Density-matrix bounds for H₂Se⁺ as H1–Se–H2 bends, (7e, 6o)

The model geometry is C2v, with these bond lengths in Å: each Se–H 1.49. Angle: H1–Se–H2 92°. From there the angle H1–Se–H2 is set to θ = 75°, 90°, 105°, 120°, 135°, 150°, 165° and 180°. At each point H is the Coulomb Hamiltonian of 7 electrons in the 6 natural orbitals of a ²B₁ CASSCF/cc-pVDZ solution, with 14 inner orbitals (7 a₁, 1 a₂, 3 b₁, 3 b₂) kept full. This finite model is defined by its integrals in double precision, and its lower bounds say nothing about the continuum.

Orbitals at 90° (C2v labels; main atomic weights):
1 (a₁): Se 4s
2 (a₁): σ(Se–H); Se 4p 66%, H 1s 32%
3 (b₂): σ(Se–H); Se 4p 53%, H 1s 44%
4 (b₁): Se 4pπ
5 (b₂): σ*(Se–H); H 1s 52%, Se 4p 45%
6 (a₁): σ*(Se–H); H 1s 52%, Se 4p 29%

E(θ) is H's lowest doublet eigenvalue, in millihartree (mEh) from −2400.644 hartree. The correlation energy will mean its depth below Φ, the high-spin determinant of these orbitals with most weight in that state. How do the lower bounds hold up along this path, and what do they prove about its shape?

Energy bounds are rounded outwards (lower ones down, upper ones up). The gaps and percentages that follow come from the printed numbers.

⟨H⟩ is linear in the one- and two-electron density matrices (the moments), so its minimum under conditions that every state obeys is a lower bound, here certified in interval arithmetic. The minimizing moments are called the optimum. With annihilators a, occupations n = a†a and their total N, ⟨B†B⟩ ≥ 0 for any linear combination B of monomials aa (D), a†a† (Q) or a†a (G). For aaa (T1) or a†aa (T2), the three-electron terms cancel in ⟨B†B + BB†⟩ ≥ 0. With S_z = S = 1/2, the sum rules are ⟨X(N↑ − 4)⟩ = ⟨X(N↓ − 3)⟩ = ⟨XS₊⟩ = 0 for X = 1 or a†a.

Full CI gives the trial state Ψ (²B₁), which is numerically exact, so the gaps below are the lower bounds' own slack.
θ | natural occupations | weight of Φ | correlation energy | E ≤
75° | 1.99 1.97 1.96 1.00 0.05 0.03 | 0.96 | 44.0 | −33.957
90° | 1.99 1.97 1.96 1.00 0.04 0.03 | 0.96 | 41.7 | −41.620
105° | 1.99 1.97 1.97 1.00 0.03 0.03 | 0.96 | 41.3 | −38.164
120° | 1.99 1.97 1.97 1.00 0.04 0.03 | 0.96 | 42.4 | −24.065
135° | 1.99 1.97 1.96 1.00 0.05 0.03 | 0.96 | 44.4 | −0.633
150° | 2.00 1.96 1.96 1.00 0.06 0.02 | 0.95 | 46.5 | 29.734
165° | 2.00 1.96 1.95 1.00 0.07 0.02 | 0.95 | 46.8 | 62.348
180° | 1.99 1.98 1.95 1.00 0.06 0.01 | 0.96 | 41.8 | 82.392

Lower bounds, with each gap as a share of the correlation energy:
θ | DQ | DQG | DQG+T1 | DQG+T1+T2
75° | −75.7 (95%) | −36.63 (6.1%) | −34.893 (2.1%) | −33.970 (0.030%)
90° | −68.6 (65%) | −44.11 (6.0%) | −42.415 (1.9%) | −41.628 (0.019%)
105° | −69.0 (75%) | −41.03 (6.9%) | −39.099 (2.3%) | −38.174 (0.024%)
120° | −61.9 (89%) | −27.32 (7.7%) | −25.136 (2.5%) | −24.077 (0.028%)
135° | −42.9 (95%) | −4.33 (8.3%) | −1.765 (2.5%) | −0.648 (0.034%)
150° | −14.0 (94%) | 25.77 (8.5%) | 28.575 (2.5%) | 29.717 (0.037%)
165° | 21.6 (87%) | 58.56 (8.1%) | 61.259 (2.3%) | 62.324 (0.051%)
180° | 39.6 (102%) | 79.01 (8.1%) | 81.427 (2.3%) | 82.371 (0.050%)
mean seconds | 0.05 | 0.1 | 0.2 | 1.0

Next is the DQG optimum, uncertified. An eigenvalue is the least value of a condition's mean square over B with coefficients of norm 1 (– if above −10⁻⁵).
θ | DQG gap | largest difference from Ψ's occupations | T1 eigenvalue | T2 eigenvalue | gap closed by T1
75° | 2.673 | 0.0041 | −0.0031 | −0.0057 | 65%
90° | 2.49 | 0.0033 | −0.0028 | −0.0051 | 68%
105° | 2.866 | 0.0045 | −0.0047 | −0.0060 | 67%
120° | 3.255 | 0.0072 | −0.0060 | −0.0068 | 67%
135° | 3.697 | 0.0094 | −0.0063 | −0.0077 | 69%
150° | 3.964 | 0.011 | −0.0056 | −0.0084 | 71%
165° | 3.788 | 0.012 | −0.0049 | −0.0078 | 71%
180° | 3.382 | 0.026 | −0.0047 | −0.0062 | 71%

At 90°, Ψ has the leading weights |222100⟩ 0.963, |211111⟩ 0.013, |220120⟩ 0.0074 (digits are occupations of that point's natural orbitals, in order). The DQG optimum violates T1, for example on orbitals 2 [σ(Se–H)] and 4 [Se 4pπ]. For B = a₄↓a₄↑a₂↓ (braces are anticommutators), {B†, B} = n₂↓n₄↑n₄↓ + (1−n₂↓)(1−n₄↑)(1−n₄↓) = 1 − n₂↓ − n₄↑ − n₄↓ + n₂↓n₄↑ + n₂↓n₄↓ + n₄↑n₄↓ has the rounded mean 0.0000 in Ψ, but −0.0015 in that optimum. Alone, this inequality gains next to nothing.

That optimum also violates T2, for example on orbitals 3 [σ(Se–H)] and 4 [Se 4pπ]. For B = a†₃↑a₄↓a₄↑, {B†, B} = (1−n₃↑)n₄↑n₄↓ + n₃↑(1−n₄↑)(1−n₄↓) = n₃↑ − n₃↑n₄↑ − n₃↑n₄↓ + n₄↑n₄↓ has the rounded mean 0.0000 in Ψ, but −0.0011 in that optimum. Alone, this inequality gains next to nothing.

At 150°, where the DQG gap is largest in mEh, Ψ has the leading weights |222100⟩ 0.954, |211111⟩ 0.012, |202120⟩ 0.011. The DQG optimum violates T1, for example on orbitals 3 [σ(Se–H)] and 5, 6 [σ*(Se–H)]. For B = a₆↓a₅↓a₃↓, {B†, B} = n₃↓n₅↓n₆↓ + (1−n₃↓)(1−n₅↓)(1−n₆↓) = 1 − n₃↓ − n₅↓ − n₆↓ + n₃↓n₅↓ + n₃↓n₆↓ + n₅↓n₆↓ has the mean 0.001 in Ψ, but −0.003 in that optimum. Alone, this inequality gives E ≥ 25.90, closing 3.3% of the gap.

That optimum also violates T2, for example on orbitals 2, 3 [σ(Se–H)], 4 [Se 4pπ] and 5, 6 [σ*(Se–H)]. Take B₁ = a†₃↑a₅↑a₄↓ and B₂ = a†₆↓a₄↓a₂↓.
rounded mean of | Ψ | DQG
{B₁†, B₁} = (1−n₃↑)n₄↓n₅↑ + n₃↑(1−n₄↓)(1−n₅↑) = n₃↑ − n₃↑n₄↓ − n₃↑n₅↑ + n₄↓n₅↑ | 0.960 | 0.957
{B₂†, B₂} = n₂↓n₄↓(1−n₆↓) + (1−n₂↓)(1−n₄↓)n₆↓ | 0.007 | 0.000
{B₁†, B₂} = [n₄↓ + (1−n₄↓)]a†₅↑a†₆↓a₃↑a₂↓ = a†₅↑a†₆↓a₃↑a₂↓ | −0.061 | −0.066
In the last column B₂ has a mean square of about zero, which by Cauchy–Schwarz leaves no room for such a cross term. For B = B₁ + 9B₂, ⟨B†B + BB†⟩ = 0.957 + 81×0.000 − 18×0.066 = −0.231, against 0.429 in Ψ. Alone, this 2×2 block gives E ≥ 25.83, closing 1.5% of the gap.

At 180°, Ψ has the leading weights |222100⟩ 0.959, |220120⟩ 0.022, |212110⟩ 0.0068. The DQG optimum violates T1, for example on orbitals 1, 4 [Se 4pπ]. For B = a₄↓a₄↑a₁↓, {B†, B} = n₁↓n₄↑n₄↓ + (1−n₁↓)(1−n₄↑)(1−n₄↓) = 1 − n₁↓ − n₄↑ − n₄↓ + n₁↓n₄↑ + n₁↓n₄↓ + n₄↑n₄↓ has the rounded mean 0.0000 in Ψ, but −0.0018 in that optimum. Alone, this inequality, the better of two tried, gives E ≥ 79.07, closing 1.8% of the gap.

One point's lower bound and another's upper bound enclose E(180°) − E(90°), which the trial energies put at 124.012.
conditions | at least | at most | width over that
DQG | 79.01 − (−41.620) = 120.63 | 82.392 − (−44.11) = 126.502 | 4.7%
DQG+T1 | 81.427 − (−41.620) = 123.047 | 82.392 − (−42.415) = 124.807 | 1.4%
DQG+T1+T2 | 82.371 − (−41.620) = 123.991 | 82.392 − (−41.628) = 124.02 | 0.023%
DQG proves that 90° is the lowest of these points in this orbital space, whereas DQ cannot rule out 75°, 105°, 120° or 135°.